Positive kernels for the spin-½ chain with Heisenberg couplings (1/2)^(r − 1) and short-range Ising bonds

Each site n ∈ ℤ has a spin Sₙ of length ½ (ħ = 1), and

H = Σₙ Σᵣ J(r) Sₙ·Sₙ₊ᵣ + Σₙ [0.5 SᶻₙSᶻₙ₊₁],

with J(r) = (1/2)^(r − 1) for every r ≥ 1. Bound the ground-state energy per site, e, with no cut-off on the range.

Bounds are rounded outwards (lower ones down, upper ones up), and each term of a lower bound, such as the self-energy, is rounded down. Gaps and percentages come from the printed numbers.

For a block of ℓ adjacent spins with total spin T, let Q(ℓ) = T² ≥ 0. Summed over positions, it holds each pair at distance r < ℓ with weight 2(ℓ − r), and each Sₙ² with weight ℓ. Since J = 1, 1/2, 1/4, 1/8, 1/16, 1/32, … is convex, the numbers a(ℓ) = [J(ℓ − 1) − 2J(ℓ) + J(ℓ + 1)]/2 are positive: a(4) = 1/32, a(5) = 1/64, a(6) = 1/128, a(7) = 1/256, …. Per site, the sum of a(ℓ)Q(ℓ) over ℓ ≥ 4 is ½G(0) Sₙ² + Σᵣ G(r) Sₙ·Sₙ₊ᵣ, where G equals J for r ≥ 3 and continues inwards along a straight line, G(2) = 3/8, G(1) = 1/2 and G(0) = 5/8. G is called a positive kernel because this operator is nonnegative. Odd blocks have half-integer spin and Q ≥ 3/4, so it is even at least (3/4)[a(5) + a(7) + …] ≥ 0.0156.

Taking that operator out of H leaves J − G = 1/2 at r = 1 and 1/8 at r = 2, the short-range terms, and the self-energy −(5/16) Sₙ² = −15/64. Apart from that constant, this is the sum of the translates of

K = (1/4) (S₁·S₂ + S₂·S₃ + Sᶻ₁Sᶻ₂ + Sᶻ₂Sᶻ₃) + (1/8) S₁·S₃,

and so at least K's lowest level per site. The sectors of K begin at −(3 + 4√3)/32 ≈ −0.3103 for total Sᶻ = ±½ (3 states) and 0.28125 for ±3/2 (1). So e ≥ −0.3103 − 0.2344 + 0.0156 = −0.5291.

A matrix-product state of bond dimension 24, with blocks of over 49 spins bounded piecewise by Cauchy–Schwarz, gives e ≤ −0.461. It has ⟨Q(4)⟩ = 0.77, ⟨Q(5)⟩ = 0.89, ⟨Q(6)⟩ = 0.86, ⟨Q(7)⟩ = 0.95 and ⟨Q(12)⟩ = 1.04. Its Σ a(ℓ)[⟨Q(ℓ)⟩ − min Q(ℓ)] over 4 ≤ ℓ ≤ 49 is 0.037, which is 54% of the gap from −0.461 down to −0.5291.

Using only blocks with ℓ ≥ 6 gives G(0), …, G(4) ≈ 0.2188, 0.1875, 0.15625, 0.1250, 0.0938, so J − G ≈ 0.8125, 0.3438, 0.1250, 0.0312. Sharing each remaining term unevenly among its copies on five spins gives

K = 0.1 S₁·S₂ + 0.30625 S₂·S₃ + 0.30625 S₃·S₄ + 0.1 S₄·S₅ + 0.3438 S₂·S₄ + 0.0625 S₁·S₄ + 0.0625 S₂·S₅ + 0.0312 S₁·S₅ + 0.1 Sᶻ₁Sᶻ₂ + 0.15 Sᶻ₂Sᶻ₃ + 0.15 Sᶻ₃Sᶻ₄ + 0.1 Sᶻ₄Sᶻ₅.

The sectors of K begin at −0.41495 for total Sᶻ = ±½, −0.251 for ±3/2 and 29/64 ≈ 0.453 for ±5/2. So e ≥ −0.4150 − 0.0821 (self-energy) + 0.0039 (odd blocks) − 0.0001 (rounding of the couplings) = −0.4933.

Below, couplings that fit in a cluster are bounded by minimizing over density matrices with equal left and right marginals. The longer ones are each set to their least value, −0.75 J(r), or absorbed in a kernel that equals J at those distances. It is the straight line, or an optimized one that may hold any squares of weighted sums of 25 adjacent spins and reweight the odd blocks. A gap is the distance to −0.461 as a fraction of |e| ≈ 0.461.

spins | ΣJ beyond the cluster | bond by bond | gap | straight line | gap | optimized | gap | its time
3 | 0.50 | −0.838 | 82% | −0.5291 | 15% | −0.524 | 14% | 0.1 s
4 | 0.25 | −0.775 | 68% | −0.527 | 14% | −0.523 | 13% | 0.1 s
5 | 0.13 | −0.572 | 24% | −0.493 | 6.9% | −0.491 | 6.5% | 0.2 s
6 | 0.063 | −0.554 | 20% | −0.492 | 6.7% | −0.491 | 6.5% | 0.2 s
7 | 0.031 | −0.498 | 8.0% | −0.479 | 3.9% | −0.478 | 3.7% | 0.3 s
8 | 0.016 | −0.4933 | 7.0% | −0.478 | 3.7% | −0.478 | 3.7% | 3 s

Altogether −0.478 ≤ e ≤ −0.461. The lower bound comes from the table's optimized entry for eight spins, by a separate certificate that is not printed. On eight spins the optimized kernel leaves a gap of 0.017, 1.9 times smaller than the 0.0323 from bounding far bonds one by one. The kernels there, and the uncertified means of Sₙ·Sₙ₊ᵣ, are:

r | J | straight-line G | optimized G | mean with the optimized G | in the trial state
0 | – | 0.0391 | 0.0454 | – | –
1 | 1.0 | 0.0352 | 0.0402 | −0.451 | −0.436
2 | 0.50 | 0.0313 | 0.0369 | 0.181 | 0.159
3 | 0.25 | 0.0273 | 0.0319 | −0.167 | −0.124
4 | 0.13 | 0.0234 | 0.0274 | 0.135 | 0.084
5 | 0.063 | 0.0195 | 0.0227 | −0.167 | −0.073
6 | 0.031 | 0.0156 | 0.0175 | 0.181 | 0.057
7 | 0.016 | 0.0117 | 0.0132 | −0.451 | −0.052